A rational local energy for a quadratic-plus-quartic potential in three dimensions

(a) A particle in three dimensions has H = −∇² + V with V = r⁴/2 + 4r² (ħ²/2m = 1). E₀ is its lowest energy. Bound E₀ by Barta's inequality, with a polynomial factor in the positive function, and by a trial state.
(b) E₀ is its lowest energy with angular momentum ℓ = 2. The rest is as in (a).
(c) E₀ is its lowest energy with angular momentum ℓ = 3. The rest is as in (a).

Bounds are rounded outwards (lower ones down, upper ones up). Gaps and percentages come from the rounded numbers as printed.

(a) The ground state has no node, so work among radial states. Here ∇²ψ = ψ″ + 2ψ′/r, with weight r².

If ψ > 0 and U = Hψ/ψ, the energy of any gψ is ∫ψ²(g′² + Ug²) with the same weight, so E₀ ≥ inf U.

Take ψ = φ = e^(−11r²/10). Then
  ψ′/φ = −11r/5
  ∇²ψ/φ = 121r²/25 − 33/5
  U = r⁴/2 − 21r²/25 + 33/5
  U − 156/25 = r⁴/2 − 21r²/25 + 9/25 = (1/2)(r² − 21/25)² + 9/1250 ≥ 0
so E₀ ≥ 156/25 = 6.24.

Take ψ = (1 + r²/4)φ with φ = e^(−263r²/200). Then
  ψ′/φ = −263r³/400 − 213r/100
  ∇²ψ/φ = 69169r⁴/40000 + 2893r²/1250 − 639/100
  U = (r⁶/8 − 9169r⁴/40000 + 2107r²/1250 + 639/100)/(1 + r²/4)
  (r² + 4)(U − 51/8) = r⁶/2 − 9169r⁴/10000 + 1837r²/5000 + 3/50 = (r² − 1)²(r²/2 + 2811/50000) + (84/3125)(r² − 3/8)² ≥ 0
so E₀ ≥ 51/8 = 6.375.

Upper bound. The mean energy of any trial state is at least E₀. The state ψ = e^(−ar²/2) has ⟨rⁿ⁺²⟩/⟨rⁿ⟩ = (n + 3)/(2a), and kinetic energy 3a/2. So ⟨H⟩ = 3a/2 + 15/(8a²) + 6/a, which has a minimum near a = 2.26, and a = 9/4 gives E₀ ≤ 27/8 + 10/27 + 8/3 = 1385/216 < 6.4121.

A more flexible state does better. Take ψ = (1 + 3r²/10)φ with φ = e^(−27r²/20), so that ψ′/φ = −81r³/100 − 21r/10. Averaging over the normalized φ², ⟨rⁿ⁺²⟩/⟨rⁿ⟩ = 5(n + 3)/27, so ⟨r²⟩ = 5/9, ⟨r⁴⟩ = 125/243, ⟨r⁶⟩ = 4375/6561 and ⟨r⁸⟩ = 21875/19683. Then
  norm = ⟨9r⁴/100 + 3r²/5 + 1⟩ = 5/108 + 1/3 + 1 = 149/108
  kinetic = ⟨6561r⁶/10000 + 1701r⁴/500 + 441r²/100⟩ = 7/16 + 7/4 + 49/20 = 371/80
  potential = ⟨9r⁸/200 + 33r⁶/50 + 29r⁴/10 + 4r²⟩ = 875/17496 + 1925/4374 + 725/486 + 20/9 = 73555/17496
and E₀ ≤ (371/80 + 73555/17496)/(149/108) < 6.4087.

So 6.3750 ≤ E₀ ≤ 6.4087, a gap of 0.53% of the zero-point energy. Numerically (uncertified) E₀ ≈ 6.40836. On the same scale the lower bounds 6.2400 and 6.3750 miss it by 2.6% and 0.52%, and the upper bounds 6.4121 and 6.4087 by 0.058% and 0.0053%.

(b) Writing ψ = r²Yf(r), with Y a spherical harmonic, makes f a radial function in 7 dimensions, with ∇²f = f″ + 6f′/r and weight r⁶.

If f > 0 and U = Hf/f, the energy of any gf is ∫f²(g′² + Ug²) with the same weight, so E₀ ≥ inf U.

Take f = φ = e^(−7r²/6). Then
  f′/φ = −7r/3
  ∇²f/φ = 49r²/9 − 49/3
  U = r⁴/2 − 13r²/9 + 49/3
  U − 2477/162 = r⁴/2 − 13r²/9 + 169/162 = (1/2)(r² − 13/9)² ≥ 0
so E₀ ≥ 2477/162 > 15.290.

Take f = (1 + 21r²/80)φ with φ = e^(−11r²/8). Then
  f′/φ = −231r³/320 − 89r/40
  ∇²f/φ = 2541r⁴/1280 − 121r²/320 − 623/40
  U = (21r⁶/160 − 557r⁴/1280 + 1401r²/320 + 623/40)/(1 + 21r²/80)
  (21r² + 80)(U − 387/25) = 21r⁶/2 − 557r⁴/16 + 2517r²/100 + 38/5 = (21/2)r²(r² − 9/5)² + (239/80)(r² − 354/239)² + 4999/4780 ≥ 0
so E₀ ≥ 387/25 = 15.48.

Upper bound. The state f = e^(−ar²/2) has ⟨rⁿ⁺²⟩/⟨rⁿ⟩ = (n + 7)/(2a), and kinetic energy 7a/2. So ⟨H⟩ = 7a/2 + 63/(8a²) + 14/a, which has a minimum near a = 2.42, and a = 12/5 gives E₀ ≤ 42/5 + 175/128 + 35/6 = 29953/1920 < 15.601.

So 15.480 ≤ E₀ ≤ 15.601, a gap of 0.78% of the height above the bottom of the well. Numerically (uncertified) E₀ ≈ 15.5892. On the same scale the lower bounds 15.290 and 15.480 miss it by 1.9% and 0.70%, and the upper by 0.076%.

(c) Writing ψ = r³Yf(r), with Y a spherical harmonic, makes f a radial function in 9 dimensions, with ∇²f = f″ + 8f′/r and weight r⁸.

Take f = φ = e^(−6r²/5). Then
  f′/φ = −12r/5
  ∇²f/φ = 144r²/25 − 108/5
  U = r⁴/2 − 44r²/25 + 108/5
  U − 501/25 = r⁴/2 − 44r²/25 + 39/25 = (1/2)(r² − 44/25)² + 7/625 ≥ 0
so E₀ ≥ 501/25 = 20.04.

Take f = (1 + 4r²/15)φ with φ = e^(−7r²/5). Then
  f′/φ = −56r³/75 − 34r/15
  ∇²f/φ = 784r⁴/375 − 28r²/15 − 102/5
  U = (2r⁶/15 − 131r⁴/250 + 88r²/15 + 102/5)/(1 + 4r²/15)
  (4r² + 15)(U − 507/25) = 2r⁶ − 393r⁴/50 + 172r²/25 + 9/5 = 2r²(r² − 21/10)² + (27/50)(r² − 97/54)² + 311/5400 ≥ 0
so E₀ ≥ 507/25 = 20.28.

Upper bound. The state f = e^(−ar²/2) has ⟨rⁿ⁺²⟩/⟨rⁿ⟩ = (n + 9)/(2a), and kinetic energy 9a/2. So ⟨H⟩ = 9a/2 + 99/(8a²) + 18/a, which has a minimum near a = 2.49, and a = 5/2 gives E₀ ≤ 45/4 + 99/50 + 36/5 = 2043/100 = 20.43.

A more flexible state does better. Take f = (1 + r²/2)φ with φ = e^(−3r²/2), so that f′/φ = −3r³/2 − 2r. Averaging over the normalized φ², ⟨rⁿ⁺²⟩/⟨rⁿ⟩ = (n + 9)/6, so ⟨r²⟩ = 3/2, ⟨r⁴⟩ = 11/4, ⟨r⁶⟩ = 143/24 and ⟨r⁸⟩ = 715/48. Then
  norm = ⟨r⁴/4 + r² + 1⟩ = 11/16 + 3/2 + 1 = 51/16
  kinetic = ⟨9r⁶/4 + 6r⁴ + 4r²⟩ = 429/32 + 33/2 + 6 = 1149/32
  potential = ⟨r⁸/8 + 3r⁶/2 + 9r⁴/2 + 4r²⟩ = 715/384 + 143/16 + 99/8 + 6 = 11203/384
and E₀ ≤ (1149/32 + 11203/384)/(51/16) = 24991/1224 < 20.4175.

So 20.2800 ≤ E₀ ≤ 20.4175, a gap of 0.67% of the height above the bottom of the well. Numerically (uncertified) E₀ ≈ 20.41546. On the same scale the lower bounds 20.0400 and 20.2800 miss it by 1.8% and 0.66%, and the upper bounds 20.4300 and 20.4175 by 0.071% and 0.010%.